The mixture A₂₀B₂ in a three-dimensional trap, with Gaussian forces

20 bosons A of mass 2 and two bosons B of mass 1 move in ℝ³, each with p²/2m + ½mx² (ħ = ω = 1). A pair at distance r has V = 0.2 exp(−r²) for AA, V = −0.6 exp(−r²) for AB and V = −0.2 exp(−r²) for BB. E is the ground-state energy.

Bounds, including those on the pairs' levels, are rounded outwards (lower ones down, upper ones up). The gap and percentages come from the printed numbers.

The total mass is 40 + 2 = 42. Post's identity makes H − 3/2 a sum of pair terms ½wp² + ½kr² + V, with k = mm′/42 and w = (m + m′)²/(42mm′). Bazley's projection certifies their levels.
pair | number | k | w | √(wk) | first order | level ≥
AA | 190 | 2/21 | 2/21 | 0.09524 | 0.1429 + 0.0707 | 0.2021
AB | 40 | 1/21 | 3/28 | 0.07143 | 0.1071 − 0.1518 | −0.1523
BB | 1 | 1/42 | 2/21 | 0.04762 | 0.0714 − 0.0385 | 0.0161
So E ≥ 1.5 + 190 × 0.2021 − 40 × 0.1523 + 0.0161 = 33.8231.

The internal kinetic energy of A₂₀ and B₂ can be reshared, since any normalized mix of pᵢ − P/N, pⱼ − P′/N′ and two species' relative momentum is conjugate to r, with P and P′ their total momenta. A share s from N bosons of total mass M gives like pairs w = 4s/M, and n unlike pairs √w = Σ√(s(N − 1)²/Mn) + √((M + M′)²/42MM′n). A gives 0.647 (was 20/21) to AA and 0.353 (was 1/21) to AB; B gives 0.96 (was 20/21) to AB and 0.04 (was 1/21) to BB (0.37 s to optimize).
pair | w, rounded down | √(wk) | first order | level ≥
AA | 0.647 × 1/10 ≥ 0.064700 | 0.078498 | 0.1177 + 0.0812 | 0.1840
AB | [√(0.353 × 361/1600) + √(0.96 × 1/80) + √(21/1600)]² ≥ 0.25636 | 0.11049 | 0.1657 − 0.0992 | 0.0076
BB | 0.04 × 2 ≥ 0.080000 | 0.04364 | 0.0655 − 0.0419 | 0.0040
Now E ≥ 1.5 + 190 × 0.1840 + 40 × 0.0076 + 0.0040 = 36.7680.

From above take exp(−½Σar²), with a = 0.071 for AA, 0.11 for AB and 0.051 for BB. A pair has ⟨r²⟩ = (3/2)R and ⟨exp(−r²)⟩ = (1 + R)^(−3/2), where R is its resistance in a network of conductances a. Modes within A have stiffness 20 × 0.071 + 2 × 0.11 = 1.64 and within B have stiffness 20 × 0.11 + 2 × 0.051 = 2.302. Energies are rounded up.
pair | R | (3/4)a(1/m + 1/m′) | (3/4)kR | ⟨V⟩ | all such pairs
AA | 2/1.64 ≈ 1.2195 | 0.05325 | 0.08711 | 0.06049 | 38.16150
AB | (19/20)/1.64 + (1/2)/2.302 + 1/4.400 ≈ 1.023743 | 0.12375 | 0.03657 | −0.20840 | −1.92320
BB | 2/2.302 ≈ 0.8688 | 0.07650 | 0.01552 | −0.07828 | 0.01374
With the centre of mass, E ≤ 37.7521.

So 36.7680 ≤ E ≤ 37.7521. The gap 0.9841 is 4.9% of the trial state's Σ|⟨V⟩| = 19.9, and resharing closed 75% of Post's. Gaussians of the unrounded widths overshoot the reshared levels by totals of 0.6442 for AA, 0.3352 for AB and 0.0023 for BB, leaving 0.0024 for the trial state's extra kinetic energy and rounding. Repulsion wins, as E is above the free 33.

Changing only AB gives:
V for AB | A's share to AB | Post | reshared | upper
0.6 exp(−r²) | 0.049 | 47.307 | 47.328 | 48.906
−0.3 exp(−r²) | 0.206 | 39.979 | 40.906 | 41.622
−1.2 exp(−r²) | 0.61 | 18.539 | 27.088 | 28.540